Hydrogen in a lens-shaped cavity and an electric field

Hard paraboloids keep an electron to r + z < 3 and r − z < 8, with H = −½∇² − 1/r − 0.05z, in atomic units. Enclose E, the lowest level with L_z = 0, in the 3D continuum.

Bounds are rounded outwards (lower ones down, upper ones up), as are the least and greatest ratios before they are added. Gaps come from the printed numbers.

The cavity runs from z = −4 to 1.5, so the free atom gives E ≥ −0.5 − 0.075.

With ξ = r + z, η = r − z and ψ = f(ξ)g(η), r(H − ε)ψ/ψ = α(ξ) + β(η) − 1, where
  αf = −ξf″ − f′ + (−0.0125ξ² − ½εξ)f,
  βg = −ηg″ − g′ + (0.0125η² − ½εη)g.
For positive f and g that vanish at the wall, min α + min β ≥ 1 proves E ≥ ε, and max α + max β ≤ 1 proves E ≤ ε, since (H − ε)ψ/ψ then has one sign (Barta). Put ξ = 3t in f and η = 8t in g, with derivatives in t from now on. When a quotient's numerator and denominator are expanded in t^j(1 − t)^(n − j), it is a weighted mean of the ratios of their coefficients.

At ε = −0.5:
  12αf = −4t f″ − 4f′ + (9t − 1.35t²)f, and a finite α needs f″(1) = −f′(1),
  f = (1 − t)(8 − 7t + 4t² − t³) = 8 − 15t + 11t² − 5t³ + t⁴,
  α = (60 − 44t − 9.8t² + 45.45t³ − 14.4t⁴ + 1.35t⁵)/[12(8 − 7t + 4t² − t³)],
  with ratios 60/96 ≈ 0.625, 256/396 ≈ 0.646, 414.2/672 ≈ 0.616, 352.05/588 ≈ 0.599, 171.1/264 ≈ 0.648, 38.6/48 ≈ 0.804.
  βg = −0.125t g″ − 0.125g′ + (2t + 0.8t²)g, and a finite β needs g″(1) = −g′(1),
  g = (1 − t)(17 − 42t + 46t² − 25t³ + 6t⁴) = 17 − 59t + 88t² − 71t³ + 31t⁴ − 6t⁵,
  β = (7.375 − 2.625t − 27.15t² + 39.65t³ − 13.2t⁴ − 8t⁵ + 4.8t⁶)/(17 − 42t + 46t² − 25t³ + 6t⁴),
  with ratios 7.375/17 ≈ 0.434, 41.625/60 ≈ 0.694, 70.35/91 ≈ 0.773, 52.3/79 ≈ 0.662, 27.225/42 ≈ 0.648, 7.075/13 ≈ 0.544, 0.85/2 ≈ 0.425.
Since 0.59 + 0.42 > 1, E ≥ −0.5.

At ε = −0.2:
  24αf = −8t f″ − 8f′ + (7.2t − 2.7t²)f,
  f = (1 − t)(4 − 3t + t²) = 4 − 7t + 4t² − t³,
  α = (56 − 43.2t − 32.4t² + 15.3t³ − 2.7t⁴)/[24(4 − 3t + t²)],
  with ratios 56/96 ≈ 0.583, 180.8/312 ≈ 0.579, 174/384 ≈ 0.453, 44.9/216 ≈ 0.208, −7/48 ≈ −0.146.
  βg = −0.125t g″ − 0.125g′ + (0.8t + 0.8t²)g,
  g = (1 − t)(10 − 20t + 19t² − 9t³ + 2t⁴) = 10 − 30t + 39t² − 28t³ + 11t⁴ − 2t⁵,
  β = (3.75 − 7.75t + 7.75t² − 7.05t³ + 8t⁴ − 5.6t⁵ + 1.6t⁶)/(10 − 20t + 19t² − 9t³ + 2t⁴),
  with ratios 3.75/10 ≈ 0.375, 14.75/40 ≈ 0.369, 25.25/69 ≈ 0.366, 21.45/67 ≈ 0.320, 12.1/39 ≈ 0.310, 4/13 ≈ 0.308, 0.7/2 ≈ 0.350.
Since 0.59 + 0.38 < 1, E ≤ −0.2.

Polynomials fitted to flatten α and β do better, and are checked exactly. Numerical solutions guide the fits and each ε. The ranges are taken at ε ≈ E, and gaps are relative to the free level's binding 1/2. Degrees 2 and 3 gave no enclosure.
degree | range of α | range of β | lower | upper | relative gap | seconds
4 | 0.014 | 0.17 | −0.55 | −0.18 | 0.74 | 0.2
6 | 1.0e-4 | 0.0037 | −0.3099 | −0.3047 | 0.010 | 0.2
8 | 4.2e-7 | 2.7e-5 | −0.306964 | −0.306930 | 6.8e-5 | 0.1
11 | 5.1e-11 | 5.9e-8 | −0.306949800 | −0.306949728 | 1.4e-7 | 0.2
α and β approach the separation constants 0.5711 and 0.4289 (uncertified).

Varying the coefficient of z:
coefficient of z | lower | upper
0.05 | −0.35939 | −0.35938
0 | −0.33103 | −0.33102
−0.05 | −0.30695 | −0.30694
−0.1 | −0.28641 | −0.28640
E is concave in that coefficient, so at −0.05 the chords give −0.482 ≤ ⟨z⟩ ≤ −0.410.